Handy–Bessis bounds for a symmetric top in the potential 2 cos θ − 2 cos⁶θ, with M = 1 and K = −2

A symmetric top, whose axis is at an angle θ to a field, has H = J² + V with V = 2 cos θ − 2 cos⁶θ. Energies are in units of the rotational constant B, and leave out the constant (A − B)K². The angular momentum is M = 1 about the field and K = −2 about the axis, and J is not truncated. Bound the lowest level of this sector, E₀.

Bounds, including derived ones, are rounded outwards (lower ones down, upper ones up). Widths come from the printed numbers.

Let z = cos θ, with a prime for d/dz. The lowest state has no node, so μₜ = ∫zᵗ Gψ dz, with G = (1 − z)^(3/2) (1 + z)^(1/2), are the moments of a positive measure. For a test function Gh, (H − E)Gh = GR with
  R = (z² − 1)h″ + (6z + 2)h′ + (−2z⁶ + 2z + 6 − E)h.
At E = E₀, ∫GRψ dz = 0. Taking h = zᵗ gives
  −2μₜ₊₆ + 2μₜ₊₁ + [(t + 2)(t + 3) − E]μₜ + 2tμₜ₋₁ − t(t − 1)μₜ₋₂ = 0
With μ₀ = 1, in terms of E, μ₁, μ₂, μ₃ and μ₄,
  μ₆ = 3 − 0.5E + μ₁
  μ₇ = 1 + 6μ₁ − 0.5Eμ₁ + μ₂
  μ₈ = −1 + 2μ₁ + 10μ₂ − 0.5Eμ₂ + μ₃
  μ₉ = −3μ₁ + 3μ₂ + 15μ₃ − 0.5Eμ₃ + μ₄

Their Hankel matrix must be positive, also when weighted by 1 − z². For instance,
  μ₄μ₆ − μ₅² = 3μ₄ − 0.5Eμ₄ + μ₁μ₄ − μ₅² ≥ 0
  μ₆μ₈ − μ₇² = −4 + 0.5E − 7μ₁ + 28μ₂ − 6.5Eμ₂ + 0.25E²μ₂ + 3μ₃ − 0.5Eμ₃ − 34μ₁² + 6Eμ₁² − 0.25E²μ₁² − 2μ₁μ₂ + 0.5Eμ₁μ₂ + μ₁μ₃ − μ₂² ≥ 0
Where that fails, some h has R > 0, which the integral above forbids at E₀. At E = 4.3,
  h = z² + 2
  h′ = 2z
  h″ = 2
  R = −2z⁸ − 4z⁶ + 2z³ + 15.7z² + 8z + 1.4
R is positive for −1 < z < 1, with minimum 0.34 at z ≈ −0.270. As h > 0 too, the local energy E + R/h exceeds E, and E₀ > 4.3 (Barta).
At E = 4.96,
  h = z⁴ + 0.6z² − 2.2z + 6
  h′ = 4z³ + 1.2z − 2.2
  h″ = 12z² + 1.2
  R = −2z¹⁰ − 1.2z⁸ + 4.4z⁷ − 12z⁶ + 2z⁵ + 37.04z⁴ + 9.2z³ − 7.376z² − 1.088z + 0.64
R is positive for −1 < z < 1, with minimum 0.16 at z ≈ −0.438. Also h > 0, so E₀ > 4.96.
At E = 8,
  h = −1
  h′ = 0
  h″ = 0
  R = 2z⁶ − 2z + 2
R is positive for −1 < z < 1, with minimum 0.84 at z ≈ 0.699. Here h < 0, so the local energy E + R/h is below E, and E₀ < 8.
At E = 5.14,
  h = −z⁴ + z³ − z² + 6z − 16
  h′ = −4z³ + 3z² − 2z + 6
  h″ = −12z² + 6z − 2
  R = 2z¹⁰ − 2z⁹ + 2z⁸ − 12z⁷ + 32z⁶ − 2z⁵ − 34.86z⁴ + 14.86z³ + 15.14z² − 0.84z + 0.24
R is positive for −1 < z < 1, with minimum 0.12 at z ≈ −0.699. Here h < 0, so the local energy E + R/h is below E, and E₀ < 5.14.
The table has the best bounds found as more moments are used, each with an exactly checked h. Diagonalization guides the search for E. The interval's width is relative to the first excitation energy in this sector, E₁ − E₀ ≈ 6.32.

moments up to | matrix size | E₀ | width | seconds
z⁶ | 4 | [1.9, 7.2] | 0.84 | 0.02
z⁸ | 5 | [4.5, 5.24] | 0.12 | 0.03
z¹⁰ | 6 | [4.99, 5.124] | 0.021 | 0.03
z¹² | 7 | [5.068, 5.080] | 0.0019 | 0.04
z¹⁴ | 8 | [5.07372, 5.07455] | 1.3×10⁻⁴ | 0.04
z¹⁶ | 9 | [5.074139, 5.074212] | 1.2×10⁻⁵ | 0.05
z²⁰ | 11 | [5.07417680, 5.07417704] | 3.8×10⁻⁸ | 0.08

With moments up to z⁸: without the matrix weighted by 1 − z², only E₀ ≤ 5.24 is found.

Perturbation theory about the free top multiplies its lowest state by 1 + h₁ + h₂ + …, with
  h₁ = (−4255z + 345z² − 175z³ + 315z⁴ − 84z⁵ + 350z⁶)/11550
Its partial sums, of the terms as rounded, compare with the best bounds on E₀ as follows.

order | energy term | sum | (sum − nearer bound)/(E₁ − E₀)
0 and 1 | 1202/231 ≈ 5.20346320 | 5.20346320 | 0.020
2 | ≈ −0.13024086 | 5.07322234 | −1.5×10⁻⁴
3 | ≈ 0.00012744 | 5.07334978 | −1.3×10⁻⁴
4 | ≈ 0.00086569 | 5.07421547 | 6.1×10⁻⁶
5 | ≈ −0.00002535 | 5.07419012 | 2.1×10⁻⁶
6 | ≈ −0.00001449 | 5.07417563 | −1.9×10⁻⁷

Let E* be the lowest level for M = 2. With test functions (1 − z)² h,
  R = (z² − 1)h″ + (6z + 4)h′ + (−2z⁶ + 2z + 6 − E)h
  −2μₜ₊₆ + 2μₜ₊₁ + [(t + 2)(t + 3) − E]μₜ + 4tμₜ₋₁ − t(t − 1)μₜ₋₂ = 0
  μ₆ = 3 − 0.5E + μ₁
  μ₇ = 2 + 6μ₁ − 0.5Eμ₁ + μ₂
  μ₈ = −1 + 4μ₁ + 10μ₂ − 0.5Eμ₂ + μ₃
At E = 3.86,
  h = z⁴ + z³ + z² − 0.6z + 2.23
  h′ = 4z³ + 3z² + 2z − 0.6
  h″ = 12z² + 6z + 2
  R = −2z¹⁰ − 2z⁹ − 2z⁸ + 1.2z⁷ − 4.46z⁶ + 2z⁵ + 40.14z⁴ + 44.14z³ + 14.94z² + 1.576z + 0.3722
R is positive for −1 < z < 1, with minimum 0.026 at z ≈ −0.661. Also h > 0, so E* > 3.86.
At E = 4.03,
  h = −z⁴ + 2z³ + 2z² + 5z − 6.1
  h′ = −4z³ + 6z² + 4z + 5
  h″ = −12z² + 12z + 4
  R = 2z¹⁰ − 4z⁹ − 4z⁸ − 10z⁷ + 12.2z⁶ − 2z⁵ − 33.97z⁴ + 39.94z³ + 77.94z² + 31.65z + 3.983
R is positive for −1 < z < 1, with minimum 0.053 at z ≈ −0.857. Here h changes sign at z ≈ 0.820. Kept only where h < 0, so that hR < 0, the test function is a trial state of energy below E, so E* < 4.03.
Moments up to z²⁰ put E* in [3.93456053, 3.93456072], and E* − E₀ in [−1.13961651, −1.13961608].